One electron in C₃Li₃²⁶⁺, with neighbouring nuclei 0.5 bohr apart

Nuclei of charges 6, 6, 6, 3, 3 and 3 are fixed on one triangle and then the other of a right prism with all edges 0.5 bohr. In atomic units and in the continuum, an electron has h = −∇²/2 − Σ Zₖ/rₖ. Bound its lowest level E.

Final and intermediate bounds are rounded outwards (lower ones down, upper ones up), with their coefficients rounded in the safe direction and distances between nuclei down. Gaps come from the printed bounds.

1. The united atom. With kinetic shares 2/9, 2/9, 2/9, 1/9, 1/9, 1/9, h is an average of atoms of charge 27, so E ≥ −27²/2 = −364.5.

2. One function on each nucleus. With K = (κ² − ∇²)/2, each 1/rₖ is K/κ on e^(−κrₖ) and at most K/(2κ) on its K-orthogonal complement (Coulomb Sturmians). In K's inner product their normalized overlap is S = (1 + κd)e^(−κd) at distance d. So h's nth level is at least −κ²/2 if Σ Zₖ + λₙ ≤ 2κ, where λₙ is the nth largest eigenvalue of SₖₗZₗ.
At κ = 16.6, S is at most 0.0024 (d = 0.5) and 0.0002 (d = 0.5√2), and λ₁ is at most the largest row sum with the weights 1, 1, 1, 0.01, 0.01, 0.01:
nuclei 1, 2 and 3: 6 + 12.03·0.0024 + 0.06·0.0002 ≤ 6.029
nuclei 4, 5 and 6: 3 + (6.06·0.0024 + 12·0.0002)/0.01 ≤ 4.695
As 27 + 6.029 ≤ 2·16.6, E ≥ −16.6²/2 = −137.78.

3. A ball around each nucleus. For any vector field F, −∇² ≥ div F − F². Take F outward, of size Z(1 − x²) with x = r/a, in disjoint balls of radius a, and zero outside. In a ball that leaves the potential −W, with W ≤ Z²(1 − x²)²/2 + 2Zx/a + Σ Zₖ/(dₖ − ax), summed over the other nuclei at distances dₖ. That sum is convex, so it lies below its chord. The resulting quartic is convex for x ≥ 0.6, and below that x² − x⁴/2 ≥ 0.82x². Outside the balls the attraction is harmonic, so it peaks on a surface, where it's below W. Hence E ≥ −max W.
Nuclei 1, 2 and 3, a = 0.25: the chord runs from 15/0.5 + 6/0.7071 ≤ 38.49 to 15/0.25 + 6/0.4571 ≤ 73.13, so
W ≤ 56.49 + 82.64x − 36x² + 18x⁴ ≤ max(56.49 + 0.6·82.64 − 0.36·29.52, 121.13) = 121.13.
Nuclei 4, 5 and 6, a = 0.25: the chord runs from 12/0.5 + 12/0.7071 ≤ 40.98 to 12/0.25 + 12/0.4571 ≤ 74.26, so
W ≤ 45.48 + 57.28x − 9x² + 9x⁴/2 ≤ max(45.48 + 0.6·57.28 − 0.36·7.38, 98.26) = 98.26.
So E ≥ −121.13.

4. A trial state. Put (3 + 3s + s²)e^(−s) at the centre of charge, with s = 8.4r. Its kinetic energy is (3/22)·8.4², and its potential is 8.4·v(s), with v = 1/s − (1/s + 148/99 + 98s/99 + 4s²/11 + 2s³/27 + 2s⁴/297)e^(−2s).
Charge 18 at distance 0.5·2/3: s = 2.8 and v ≥ 0.32195.
Charge 9 at distance 0.5√(7/9): s ≤ 3.7041 and v ≥ 0.26060.
So E ≤ (3/22)·8.4² − 8.4·(18·0.32195 + 9·0.26060) ≤ −58.75.

Result: −121.13 ≤ E ≤ −58.75. Relative to the trial state's total binding, 58.75, the gaps are 520% (united atom), 135% (Sturmians) and 106% (balls). A Gaussian basis gives −63.30 (uncertified), 57.83 above the lower bound and 4.55 below the upper. The nuclei repel by 189/0.5 + 108/(0.5√2) ≥ 530.73, so the total is at least 409.6, above the −18 of separated nuclei.

Second case. Nuclei of charges 6, 6, 6, 3, 3 and 3 are fixed on one triangle and then the other of a right prism with all edges 2 bohr.

1. The united atom. As in the last case.

2. A ball around each nucleus.
Nuclei 1, 2 and 3, a = 1: the chord runs from 15/2 + 6/2.828 ≤ 9.622 to 15 + 6/1.828 ≤ 18.29, so
W ≤ 27.622 + 20.67x − 36x² + 18x⁴ ≤ max(27.622 + 20.67²/(4·29.52), 30.292) ≤ 31.25.
Nuclei 4, 5 and 6, a = 1: the chord runs from 12/2 + 12/2.828 ≤ 10.25 to 12 + 12/1.828 ≤ 18.57, so
W ≤ 14.75 + 14.32x − 9x² + 9x⁴/2 ≤ max(14.75 + 0.6·14.32 − 0.36·7.38, 24.57) = 24.57.
So E ≥ −31.25.

3. A trial state. Put e^(−s) at nucleus 1, with s = 6r. Its kinetic energy is (1/2)·6², and its potential is 6·v(s), with v = 1/s − (1/s + 1)e^(−2s).
Charge 6 at the centre: v = 1.
Charge 15 at distance 2: s = 12 and v ≥ 0.083333.
Charge 6 at distance 2√2: s ≤ 16.971 and v ≥ 0.058924.
So E ≤ (1/2)·6² − 6·(6 + 15·0.083333 + 6·0.058924) ≤ −27.62.

Result: −31.25 ≤ E ≤ −27.62. Relative to the trial state's total binding, 27.62, the gaps are 1220% (united atom) and 13.1% (balls). The nuclei repel by 189/2 + 108/(2√2) ≥ 132.68, so the total is at least 101.43, above the −18 of separated nuclei.

Third case. Nuclei of charges 6, 6, 6, 3, 3 and 3 are fixed on one triangle and then the other of a right prism with all edges 3 bohr.

1. The united atom. As in the last case.

2. A ball around each nucleus.
Nuclei 1, 2 and 3, a = 1.5: the chord runs from 15/3 + 6/4.242 ≤ 6.415 to 15/1.5 + 6/2.742 ≤ 12.19, so
W ≤ 24.415 + 13.78x − 36x² + 18x⁴ ≤ max(24.415 + 13.78²/(4·29.52), 20.195) ≤ 26.03.
Nuclei 4, 5 and 6, a = 1.5: the chord runs from 12/3 + 12/4.242 ≤ 6.829 to 12/1.5 + 12/2.742 ≤ 12.38, so
W ≤ 11.329 + 9.551x − 9x² + 9x⁴/2 ≤ max(11.329 + 0.6·9.551 − 0.36·7.38, 16.38) = 16.38.
So E ≥ −26.03.

3. A trial state. Put e^(−s) at nucleus 1, with s = 6r. Its kinetic energy is (1/2)·6², and its potential is 6·v(s), with v = 1/s − (1/s + 1)e^(−2s).
Charge 6 at the centre: v = 1.
Charge 15 at distance 3: s = 18 and v ≥ 0.055555.
Charge 6 at distance 3√2: s ≤ 25.456 and v ≥ 0.039283.
So E ≤ (1/2)·6² − 6·(6 + 15·0.055555 + 6·0.039283) ≤ −24.41.

Result: −26.03 ≤ E ≤ −24.41. Relative to the trial state's total binding, 24.41, the gaps are 1393% (united atom) and 6.6% (balls). The nuclei repel by 189/3 + 108/(3√2) ≥ 88.45, so the total is at least 62.42, above the −18 of separated nuclei.